Local-energy lower bounds in the ³Pᵉ sector of (μ⁻, μ⁻, ⁴He)

Particles 1 and 2 are muons of mass 1, and 3 is a ⁴He nucleus of mass 35.28, idealized as nonrelativistic point charges in continuous space. With ħ, e and the muon's mass set to 1,
H = p₁²/2 + p₂²/2 + p₃²/70.56 − 2/r₁ − 2/r₂ + 1/r₁₂,
where r₁ and r₂ are measured from particle 3 and p₃ = −p₁ − p₂.
The ³Pᵉ sector has L = 1, even parity and antisymmetry in the positions of 1 and 2. It has no s orbitals, so its continuum starts at E∞ = −0.48621830…, the 2p energy of (μ⁻, ⁴He), whose reduced mass is about 0.9724. Bound the bottom E₁ of its spectrum from below without knowing any higher level, with gaps relative to the binding energy B = E∞ − E₁.

Bounds and the final range are rounded outwards (lower ends down, upper ends up). Gaps come from the printed numbers.

Barta's inequality. Every function of the sector with L_z = 1 is A times a function of r₁, r₂, r₁₂, with wⱼ = xⱼ + iyⱼ and A = w₁z₂ − z₁w₂. Take φ = N exp(−S) with N = A, which needn't be normalizable. Writing ψ = φf gives ⟨H⟩ = ∫ |φ|² Σᵢ|∇ᵢf|²/(2mᵢ) + ⟨Hφ/φ⟩, so E₁ is at least the infimum of the local energy Hφ/φ = V + Σᵢ(ΔᵢS − |∇ᵢS|² + 2∇ᵢS·∇ᵢN/N)/(2mᵢ), as the kinetic energy annihilates N. The poles of the potential V cancel if S's slope in each distance is exactly that pair's reduced mass times its attraction, divided by 1 plus the order of N's zero where that pair meets, here (882/907) × 2/2 and −0.5 × 1/2. That gives S₀ ≈ 0.972437r₁ + 0.972437r₂ − 0.25r₁₂ and, with θᵢ the angle at particle i,
Hφ/φ ≈ −1.035 + 0.243 cos θ₁ + 0.243 cos θ₂ − 0.027 cos θ₃.
This is least on a straight line, since a stationary triangle would need all three cosines' coefficients to share a strict sign. With particle 1, 2 or 3 in the middle it is −1.062, −1.062 or −0.522, so E₁ ≥ −1.062. Dropping the repulsion and p₃² gives −1, which is better. From above, 154 Hylleraas terms give E₁ ≤ −0.689776, which sets the scale B ≈ 0.2036.

Cubic corrections. Take S = S₀ + P/(ℓ² + r₁² + r₂²) with ℓ = 5, where the cubic P leaves those slopes unchanged wherever two particles meet. Hφ/φ is concave in P, so the best P solves a convex problem. Its terms were dropped one at a time, always the one least missed on a sample of triangles. The table admits them in the reverse order, and gives the best bound so far:
term added | E₁ ≥ | gap/B
(r₁ + r₂)(r₁r₂ − r₁₂²) | −1.062 | 1.8
r₁₂² | −0.951 | 1.3
(r₁³ + r₂³) | −0.833 | 0.70
r₁₂³ | −0.831 | 0.69
[r₁r₂(r₁ + r₂ − r₁₂) + r₁₂(r₁² + r₂²)/2] | −0.7739 | 0.41
(r₁² + r₂²) | −0.759 | 0.34
With all the terms, ℓ = 0.8 gives −0.7797, ℓ = 2 gives −0.7667 and ℓ = 10 gives −0.7772.

Certificates. Clearing denominators turns Hφ/φ − E into a polynomial of degree 11, and its Bernstein coefficients are checked to be nonnegative on boxes of size and shape that cover all triangles, however large. With P's coefficients rounded, which can cost a little,
P = 0.6r₁₂² − 0.11(r₁ + r₂)(r₁r₂ − r₁₂²) proves E₁ ≥ −0.953;
P = 0.76r₁₂² − 0.18(r₁³ + r₂³) − 0.06(r₁ + r₂)(r₁r₂ − r₁₂²) proves E₁ ≥ −0.834;
P = 0.68(r₁² + r₂²) + 0.5r₁₂² − 0.4(r₁³ + r₂³) − 0.14r₁₂³ − 0.22(r₁ + r₂)(r₁r₂ − r₁₂²) + 0.27[r₁r₂(r₁ + r₂ − r₁₂) + r₁₂(r₁² + r₂²)/2] proves E₁ ≥ −0.7614. On a few triangles, the local energy of S₀ compares as follows with that for the last P, whose three parts use the unrounded slopes:
r₁, r₂, r₁₂ | Hφ/φ for S₀ | S's three slopes | V | terms linear in S | quadratic term | Hφ/φ
2, 4, 4 | −0.768 | 0.973, 0.777, −0.0638 | −1.250 | 1.285 | −0.748 | −0.713
2, 10, 8 | −1.062 | 1.02, 0.555, −0.00194 | −1.075 | 1.155 | −0.705 | −0.625
2, 10, 12 | −0.522 | 1.06, 0.619, −0.0677 | −1.117 | 1.192 | −0.644 | −0.569
4, 6, 8 | −0.648 | 0.920, 0.715, −0.0310 | −0.708 | 0.639 | −0.656 | −0.725
6, 8, 10 | −0.695 | 0.863, 0.682, −0.00888 | −0.4833 | 0.4148 | −0.6130 | −0.6815
8, 10, 2 | −1.062 | 0.872, 0.705, −0.162 | 0.050 | 0.048 | −0.717 | −0.619

What holds the cubic bound down at ℓ = 5. The dual optimum (uncertified) is a distribution over the triangles where Hφ/φ is least, here with r₁ ≤ r₂. Each row merges nearby triangles and shows the heaviest:
weight | r₁, r₂, r₁₂
66% | 3.45, 3.45, 5.73
21% | 1.02, 1.96, 0.94 (flat)
13% | infinitely large, as ≈ 0 : 1.00 : 1.00 (flat)
< 1% | all others

Higher degrees. Take S = S₀ + P/(ℓ² + r₁² + r₂²)ⁿ, with P of degree 2n + 1 and ℓ from a coarse scan:
n | coefficients | ℓ | E₁ ≥ | gap/B | seconds
1 | 6 | 5 | −0.759 | 0.34 | 0.4
2 | 23 | 3 | −0.7004 | 0.052 | 2
3 | 55 | 3 | −0.69144 | 0.0082 | 10
4 | 106 | 3 | −0.690046 | 0.0013 | 50
So −0.690046 ≤ E₁ ≤ −0.689776. The binding energy lies between 0.203557 and 0.203828.